Ground state of 17 particles with the Coulomb repulsion 1/r on a cone

17 identical classical particles lie on the cone z = 2ρ, ρ ≤ 1 (ρ is the distance from the z axis). Each of the 136 pairs adds v = 1/r, with r the straight-line distance. Enclose the lowest energy E₀ over all configurations.

Bounds, including the cost of any other n, are rounded outwards (lower ones down, upper ones up). Gaps come from the printed bounds.

The tangent in r² at r = 1.82 gives v ≥ 0.82417 − 0.082939r² (rounded outwards). All points lie in a ball of squared radius 1.5625, so Σ_pairs r² ≤ 451.5625, and E₀ ≥ 74.6. A regular 17-gon at ρ = 1 has the distances 0.367, 0.722, 1.053, 1.347, 1.596, 1.79, 1.924, 1.991. Unrounded, they give v = 2.721, 1.384, 0.9498, 0.7422, 0.6266, 0.5586, 0.5198, 0.5021, so E₀ ≤ 136.1.

The best of 600 numerical descents (point group Cs), with its particles grouped by place on the meridian, and with distances and energies from the unrounded positions:
particles | ρ | z | azimuths φ (°) | nearest r | Σv within
1 | 0 | 0 | – | 0.473 | 0
1 | 0.212 | 0.423 | 148 | 0.473 | 0
1 | 0.313 | 0.625 | 328 | 0.562 | 0
3 | 0.57 to 0.58 | 1.15 to 1.16 | 41 148 255 | 0.78 to 0.81 | 3.0529
11 | 1 | 2 | 0 33 66 98 131 164 197 230 263 296 328 | 0.55 to 0.56 | 48.5788
Pairs between rows add 2.1137 (1 with 2), 1.4300 (1 with 3), 2.3198 (1 with 4), 4.9193 (1 with 5), 1.7794 (2 with 3), 3.2338 (2 with 4), 5.8681 (2 with 5), 3.5253 (3 with 4), 6.4213 (3 with 5), 24.7608 (4 with 5). The total, verified and rounded up, gives E₀ ≤ 108.004.

Let K(x, x′) = Σ_m K_m(s, s′) cos m(φ − φ′), s being the place on the meridian. If each K_m is a positive semidefinite form in a few functions of s, then Σ_ij K, with i = j included, is a sum of squares. Subtracting it and sharing the one-body terms among the pairs gives E₀ ≥ 136 min [v − 2K(x, x′) + W(x) + W(x′)] with W = −K(x, x)/16. With functions adapted to the trial configuration above, a semidefinite program picks K at sampled positions, and the minimum is then bounded rigorously on small cells that cover all positions. Its dual, the relaxed optimum, is a pair distribution that no configuration need have. The table gives its (uncertified) particle count and mean z in zones cut midway between the rows above. Gaps are relative to 17a|v′(a)| = 30.2, with a = 0.563 the median nearest distance.
functions for m = 0, 1, … | relaxed optimum | lower bound | gap | seconds
4 2 1 | 2.91 at ≈0, 0.01 at 0.36, 0.44 at 0.69, 1.59 at 1.2, 12.05 at 1.99 | 94.9 | 43% | 4.1
6 3 2 1 1 | 1.52 at ≈0, 0.15 at 0.42, 1.74 at 0.73, 1.72 at 1.1, 11.87 at 2 | 103.94 | 13% | 4.2
8 5 4 3 2 1 1 1 | 1.21 at ≈0, 0.58 at 0.47, 1.22 at 0.59, 2.96 at 1.16, 11.03 at 2 | 107.400 | 2.0% | 5.6
10 8 7 5 4 4 3 2 1 1 1 | 1.02 at ≈0, 1.2 at 0.46, 0.79 at 0.64, 3.12 at 1.16, 10.87 at 2 | 107.927 | 0.25% | 8.5
13 11 10 9 8 7 5 5 4 3 2 2 1 1 1 | 1 at ≈0, 1.01 at 0.43, 0.98 at 0.61, 3.14 at 1.17, 10.87 at 2 | 107.953 | 0.17% | 13

A harmonic costs nothing on a thin ring where its own sum vanishes. On the trial's largest row, the unrounded angles give Σ_ij cos m(φ − φ′) = 0.002, 0.001, 0.003, 0.0003, 4×10⁻⁶, 1×10⁻⁵, 0.001, 0.02, 0.03, 0.23, 120.29, 0.3, 0.06, 0.08 for m = 1 to 14. Most of the best kernel's gap of 0.051 is lost in passing from sampled positions to whole cells.

The number n of particles with z < 1.5625 is 6 in the trial and 6.13 in the best kernel's relaxed optimum. Once n is fixed, pairs with two, one or no particles there can have separate minima. For n = 6 a new kernel gives 15 × 0.773684 + 66 × 0.795385 + 55 × 0.797975 ≥ 107.989. One more kernel is made for n = 0 to 5 together and one for n = 7 to 17 together (37 s in all), and each n takes the best bound from any kernel, the earlier ones included:
n | E, at least
0 to 3 | 109.626
4 | 109.139
5 | 108.492
6 | 107.989
7 | 108.269
8 | 109.039
9 to 17 | 109.870
Every ground state thus has n = 6, and any other n costs at least 0.26 more. In all, 107.989 ≤ E₀ ≤ 108.004, a gap of 0.050% against the tangent's 111%.